Proving the ground-state spin of a dimer of edge-sharing t₂g ions with seven electrons as the hopping varies

The cluster has six orbitals and seven electrons, with model parameters in eV:
- ions A and B: orbitals xz, yz and xy at ε = 0; U = 2.5, J = 0.5
Each atom has Σ εᵢnᵢ + U Σ nᵢ↑nᵢ↓, plus Kanamori's (U − 5J/2)nᵢnⱼ − 2J Sᵢ·Sⱼ + J(c†ᵢ↑c†ᵢ↓cⱼ↓cⱼ↑ + h.c.) for each pair of its orbitals. The hopping −t Σσ (c†ᵢσ cⱼσ + h.c.) has t = 0.6 for A(xy)–B(xy); t = −0.2 for A(xz)–B(yz) and A(yz)–B(xz).

Let H(λ) be this Hamiltonian with every hopping multiplied by λ. E(S) is the finite model's lowest energy with seven electrons and total spin S. Which spin is lowest at each point of 1 ≤ λ ≤ 2?

Lower bounds are rounded down (after a tiny safety margin that can shift even round values), intervals where the spin is proved are rounded inwards, and those that contain a crossing outwards. Percentages come from the printed intervals.

Values on a grid prove nothing in between, but each E is a minimum of functions linear in λ, and so is concave. It therefore lies above the chord through any two lower bounds, between their points, and below the straight line ⟨H(λ)⟩ of any one trial state, whose slope is that state's hopping energy per unit λ. The lower bounds below come from verified Cholesky factorizations (the numbers of multiplets are 210 for S = 1/2 and six for S = 5/2; 0.2 s in all), and the lines from the lowest state at each point, rounded upwards.

λ | E(1/2) ≥ | line above E(1/2) | E(5/2) ≥ | line above E(5/2) | other spins ≥
1 | 11.0201 | 11.8761 − 0.8558λ | 10.8999 | 11.5001 − 0.5999λ | 10.9613
1.33 | 10.7048 | 12.0987 − 1.0479λ | 10.7019 | 11.5001 − 0.5999λ | 10.7406
1.4 | 10.6302 | 12.1472 − 1.0834λ | 10.6599 | 11.5001 − 0.5999λ | 10.6919
2 | 9.9032 | 12.5458 − 1.3212λ | 10.2999 | 11.5001 − 0.5999λ | 10.1097

The lines above E(1/2) from λ = 1.4 and 2 meet at λ ≈ 1.6762, at a height of 10.3312. The nearest rival chord, under the other spins, is at 10.4239 there and clears both ends too, so S = 1/2 on that whole interval. Between λ = 1.33 and 1.4, the chord under E(1/2) minus the line 11.5001 − 0.5999λ above E(5/2) goes from 0.002567 to −0.03004, which gives S = 5/2 from 1.33 up to 1.3355. Between λ = 1.4 and 1.33, the chord under E(5/2) minus the line 12.1472 − 1.0834λ above E(1/2) goes from 0.02946 to −0.004378, which gives S = 1/2 from 1.4 down to 1.340. The points were chosen one at a time, each near the middle of a long stretch that was still open. Using every interval's chords and the lines from its two ends, they decide this much:

point added | proved | share of the range left open
1 and 2 | S = 5/2 on (1, 1.23); S = 1/2 on (1.57, 2) | 34%
1.4 | S = 5/2 on (1, 1.319); S = 1/2 on (1.34, 2) | 2.1%
1.33 | S = 5/2 on (1, 1.3355); S = 1/2 on (1.337, 2) | 0.15%

The sextet and the doublet cross somewhere in 1.3355 ≤ λ ≤ 1.3370. At λ = 1.33 their lines' slopes are −0.5999 and −1.0479, so raising λ favours the doublet.